A quantum dot of 15 unit cubes in two layers

Layer 1:
· · A ·
B C D E
F G H ·

Layer 2:
· · I ·
J K L ·
M N O ·

Layers are stacked along z, with x to the right and y up the page. Bound the lowest eigenvalue λ of the continuum −∇² in the union of A to O, with ψ = 0 on its surface. Is the seven-point finite-difference eigenvalue a bound here?

Bounds are rounded outwards (lower ones down, upper ones up). Gaps come from the printed bounds.

Enlarging the dot lowers λ, so the enclosing 4×3×2 box gives λ ≥ π²(1/16 + 1/9 + 1/4) ≥ 4.180. The ball of the same volume 15, with a radius just under 1.5300, lies lower too (Faber–Krahn), so λ ≥ π²/1.5300² ≥ 4.216. Along a wall-to-wall chord of length ℓ, the kinetic energy is at least π²/ℓ² per unit probability. Summed over the axis-parallel chords through a point, 1/ℓ² is 1/16 + 1/9 + 1/4 = 61/144 in D; 1/9 + 1/9 + 1/4 = 17/36 in H, L and O; 1/16 + 1/4 + 1/4 = 9/16 in B and C; 1/9 + 1/4 + 1/4 = 11/18 in F, G, J, K, M and N; 1/9 + 1/4 + 1 = 49/36 in A and I; 1/16 + 1 + 1 = 33/16 in E. So λ ≥ 61π²/144 ≥ 4.180.

A plane section, which costs at least its own lowest level (certified separately), can replace two of the chords. Each cube then pays for its section and for the chord normal to it.

normal | sections and their lower bounds | a cheapest cube | λ ≥
x | ADHILO 3.56; BFJM, CGKN 4.93; E 19.73 | D: 3.56 + π²/16 | 4.17
y | BCDEJKL 3.49; FGHMNO 3.56; AI 12.33 | D: 3.49 + π²/9 | 4.58
z | ABCDEFGH 3.35; IJKLMNO 3.47 | A: 3.35 + π²/4 | 5.81

The inscribed 3×2×2 box BCDFGHJKLMNO gives λ ≤ 11π²/18 ≤ 6.032. A better trial state mixes the normalized ground states of three boxes, each extended by zero: u₁ on BCDFGHJKLMNO (3×2×2, level 6.032), u₂ on ADHILO (1×3×2, level 13.44) and u₃ on BCDE (4×1×1, level 20.36). Where they overlap, (∫uᵢuⱼ, ∫∇uᵢ·∇uⱼ) is (0.290, 1.36) for u₁u₂; (0.321, 1.79) for u₁u₃; (0.249, 1.05) for u₂u₃. These are rounded to the safe side, and ψ = 50u₁ + 3u₂ + u₃ has ∫ψ² ≥ 2630.594 and ∫|∇ψ|² ≤ 15814.62, so λ ≤ 6.012.

Hersch's method gives each shared face its own number p, and adds p∫ψ² over that face to the energy on one side and −p∫ψ² on the other, which changes nothing in total. Each cube then separates into intervals with these Robin coefficients at their ends (∞ at walls), and λ is at least the lowest cube's level. The table gives each interval's two coefficients and its ground state, with rounded constants and coordinates measured within the cube, and adds up the exact levels, each rounded down.

cube | x ends: ground state | y | z | level ≥
A | (∞, ∞): sin(πx) | (−2.63, ∞): sinh(2.60(1−y)) | (∞, 0.14): sin(1.66z) | 9.869 − 6.767 + 2.739 = 5.841
B | (∞, −0.68): sin(0.949x) | (−0.01, ∞): sin(1.56(1−y)) | (∞, 0.01): sin(1.58z) | 0.900 + 2.447 + 2.487 = 5.834
C | (0.68, 0.18): cos(0.869x − 0.66) | (0.08, ∞): sin(1.62(1−y)) | (∞, −0.01): sin(1.56z) | 0.754 + 2.624 + 2.447 = 5.825
D | (−0.18, 3.73): sin(1.12(1−x) + 0.29) | (0.29, 2.63): sin(1.32(1−y) + 0.47) | (∞, 0.19): sin(1.68z) | 1.253 + 1.745 + 2.833 = 5.831
E | (−3.73, ∞): sinh(3.73(1−x)) | (∞, ∞): sin(πy) | (∞, ∞): sin(πz) | −13.881 + 9.869 + 9.869 = 5.857
F | (∞, −0.69): sin(0.935x) | (∞, 0.01): sin(1.58y) | (∞, 0): sin(πz/2) | 0.874 + 2.487 + 2.467 = 5.828
G | (0.69, 0.48): cos(1.03x − 0.59) | (∞, −0.08): sin(1.52y) | (∞, 0): sin(πz/2) | 1.056 + 2.304 + 2.467 = 5.827
H | (−0.48, ∞): sin(1.19(1−x)) | (∞, −0.29): sin(1.36y) | (∞, 0.05): sin(1.60z) | 1.407 + 1.851 + 2.566 = 5.824
I | (∞, ∞): sin(πx) | (−2.52, ∞): sinh(2.49(1−y)) | (−0.14, ∞): sin(1.48(1−z)) | 9.869 − 6.177 + 2.179 = 5.871
J | (∞, −0.67): sin(0.963x) | (−0.01, ∞): sin(1.56(1−y)) | (−0.01, ∞): sin(1.56(1−z)) | 0.927 + 2.447 + 2.447 = 5.821
K | (0.67, 0.13): cos(0.833x − 0.68) | (0.09, ∞): sin(1.63(1−y)) | (0.01, ∞): sin(1.58(1−z)) | 0.693 + 2.644 + 2.487 = 5.824
L | (−0.13, ∞): sin(1.48(1−x)) | (0.17, 2.52): sin(1.25(1−y) + 0.46) | (−0.19, ∞): sin(1.44(1−z)) | 2.200 + 1.554 + 2.072 = 5.826
M | (∞, −0.69): sin(0.935x) | (∞, 0.01): sin(1.58y) | (0, ∞): cos(πz/2) | 0.874 + 2.487 + 2.467 = 5.828
N | (0.69, 0.5): cos(1.04x − 0.59) | (∞, −0.09): sin(1.51y) | (0, ∞): cos(πz/2) | 1.074 + 2.284 + 2.467 = 5.825
O | (−0.5, ∞): sin(1.17(1−x)) | (∞, −0.17): sin(1.45y) | (−0.05, ∞): sin(1.54(1−z)) | 1.358 + 2.115 + 2.366 = 5.839

Hence λ ≥ 5.821, set by J, which beats the planes' 5.81. Subdividing tightens this. Each row below uses the optimal p on its grid for the lower bound, and Rayleigh–Ritz with piecewise triquadratic functions for the upper one. Graded parts grow as 1:3:5 from both ends.

parts per side | numbers p | functions | lower | upper | gap/upper | time
1 | 24 | 53 | 5.828 | 5.978 | 2.5% | 20 ms
2 equal | 276 | 659 | 5.863 | 5.931 | 1.1% | 60 ms
4 equal | 2544 | 6407 | 5.892 | 5.923 | 0.52% | 0.9 s
4 graded | 2544 | 6407 | 5.900 | 5.921 | 0.35% | 0.9 s
6 graded | 8964 | 23003 | 5.908 | 5.920 | 0.20% | 8.2 s

On a box, the seven-point Laplacian always underestimates λ. On this region it gives, in floating point:

spacing | inner points | eigenvalue | verdict
1/2 | 53 | 5.717 | too low
1/3 | 242 | 5.844 | too low
1/4 | 659 | 5.884 | too low
1/6 | 2537 | 5.909 | inside the enclosure
1/8 | 6407 | 5.916 | inside the enclosure

So it is not an upper bound, and these grids don't refute it as a lower one.